An off-centre donor in a parabolic well

The confinement has ω_z = 0.25. In effective atomic units and without spin, H = ½p² + 0.03125(z − 1)² − 1/r. Enclose E, the lowest level with L_z = m = 2, in the 3D continuum.

Bounds, including intermediate ones, are rounded outwards (lower ones down, upper ones up). Gaps and percentages come from the printed numbers.

Expanded, H = H₀ − 1/r with H₀ = ½p² + 0.03125z² − 0.0625z + 0.03125. Its spectrum in the sector starts at E₀ = 0.5·0.25 = 0.125.

Dropping the harmonic terms leaves the Coulomb level n = 3, so E ≥ −1/18. Giving 0.345p² to the attraction puts its level n = 3 at −(1/18)/0.69. Then H₀ − 0.345p² starts at 0.125·√0.31 ≥ 0.06959. Together, E ≥ −0.01093. From above, the trial function r² e^(−λr) with nℓ = 3d has ⟨H⟩ = 0.5λ² − (1/3)λ + 0.03125 + 0.0625/λ², and λ = 0.7 gives E ≤ 0.17047.

To prove E ≥ ε, show that H − ε has no negative eigenvalue. For a share t of the kinetic energy, write H − ε = [t(p² + λ²)/2 − 1/r] + W. The bracket is diagonal in the Sturmians, which are Coulomb functions with the common exponent λ and ⟨1/r⟩ = 1. Its entries are tλn − 1, with n = radial nodes + ℓ + 1, so only the first few are negative. If W ≥ 0, then W ≥ WP(PWP)⁻¹PW for any projector P (Aronszajn), and with P on a few Sturmians that leaves a finite matrix. For one function φ, with w = ⟨s, Wφ⟩ on each Sturmian s, the determinant changes sign, so that one negative eigenvalue is lifted, if ⟨φ, Wφ⟩ + Σw²/(tλn − 1) < 0. Sturmians left out of a table have w = 0.

Take t = 0.7, λ = 0.45 and ε = −0.003. Then H₀ − 0.35p² starts at 0.125·√0.3 ≥ 0.068465. That is at least ε + tλ²/2 = 0.067875, so W ≥ 0. For the single Sturmian φ with nℓ = 3d,
  Wφ = [0.405/r − 0.067 + 0.03125z² − 0.0625z]φ.
The table has each operator's element between s and φ at λ = 1. By scaling, w is their sum with the weights −0.067/0.45 ≈ −0.14889, 0.03125/0.45³ ≈ 0.34294 and −0.0625/0.45² ≈ −0.30864, plus 0.405 for s = φ.
s (nℓ) | overlap | z² | z | w | tλn − 1 | w²/(tλn − 1)
3d | 3 | 6 | 0 | 2.016 | −0.055 | −73.90
4d | −√6/2 | −3√6 | 0 | −2.338 | 0.26 | 21.02
4f | 0 | 0 | 2√6 | −1.512 | 0.26 | 8.793
5d | 0 | 6√21/7 | 0 | 1.347 | 0.575 | 3.155
5f | 0 | 0 | −√3 | 0.5346 | 0.575 | 0.4970
5g | 0 | 30√7/7 | 0 | 3.889 | 0.575 | 26.30
6d | 0 | −3√14/14 | 0 | −0.2750 | 0.89 | 0.08497
6g | 0 | −3√70/7 | 0 | −1.230 | 0.89 | 1.700
The last column and ⟨φ, Wφ⟩ = 2.016 add up to −10 < 0. That lifts the bracket's only negative entry, so E ≥ −0.003.

Now P takes all Sturmians with n ≤ N. The upper bound is Rayleigh–Ritz's in the same shells, with its own λ, and both are checked in interval arithmetic.
N | functions | λ | t | lower | upper | gap/binding | seconds, given λ
3 | 1 | 0.45 | 0.7 | −0.003 | 0.18 | 2.5 | 0.01
4 | 3 | 0.55 | 0.52 | 0.007 | 0.124 | 1.6 | 0.01
5 | 6 | 0.55 | 0.48 | 0.017 | 0.092 | 1.0 | 0.01
7 | 15 | 0.55 | 0.43 | 0.028 | 0.068 | 0.55 | 0.01
9 | 28 | 0.8 | 0.23 | 0.036 | 0.0590 | 0.31 | 0.01
12 | 55 | 0.8 | 0.21 | 0.0439 | 0.0536 | 0.13 | 0.02
16 | 105 | 1.2 | 0.095 | 0.0497 | 0.05211 | 0.033 | 0.03
22 | 210 | 1.2 | 0.093 | 0.05148 | 0.051784 | 0.0042 | 0.07
30 | 406 | 1.5 | 0.061 | 0.051741 | 0.0517560 | 2.0e-4 | 0.3
38 | 666 | 1.5 | 0.061 | 0.05175388 | 0.05175468 | 1.1e-5 | 0.8
The binding energy obeys 0.07324532 ≤ E₀ − E ≤ 0.07324612, and relative gaps use its lower end. The earlier lower bounds fall short of the best upper one by 147% (free atom), 86% (shared kinetic energy) and 75% (one-function projection). For a host like GaN (mass 0.22, permittivity 9.5) the energy unit is 66.3 meV, so this level lies about 4.86 meV below E₀.

Keeping only the lowest angular momenta, at N = 22 and the same λ, with t searched afresh:
max ℓ | its weight in ψ at N = 38 (uncertified) | lower | upper
2 | 0.6993 | −0.049 | 0.16
3 | 0.0513 | −0.017 | 0.118
4 | 0.1440 | −0.001 | 0.090
5 | 0.0295 | 0.015 | 0.075
6 | 0.0382 | 0.020 | 0.068

The best Ritz function's moments (uncertified), with the first trial's in brackets, are ⟨1/r⟩ ≈ 0.138 (0.233), ⟨x² + y²⟩ ≈ 79.1 (24.5), ⟨z²⟩ ≈ 2.86 (4.08) and ⟨z⟩ ≈ 0.950 (0).

Varying the offset, which leaves E₀ the same:
offset | binding at least | at most
0.1 | 0.074870 | 0.074886
0.6 | 0.074279 | 0.074293
1 | 0.073245 | 0.073247
1.3 | 0.072192 | 0.072211

The sector's lowest level of H + gz is concave in g, and its slope is the mean ⟨z⟩. So the chords between lower bounds at ±g and E ≤ 0.05175468 enclose that mean.
g | lower at g | lower at −g | mean ≥ | ≤
0.02 | 0.06768872 | 0.02968264 | 0.79 | 1.11
0.002 | 0.05362268 | 0.04982372 | 0.934 | 0.966
0.0002 | 0.05194352 | 0.05156363 | 0.944 | 0.956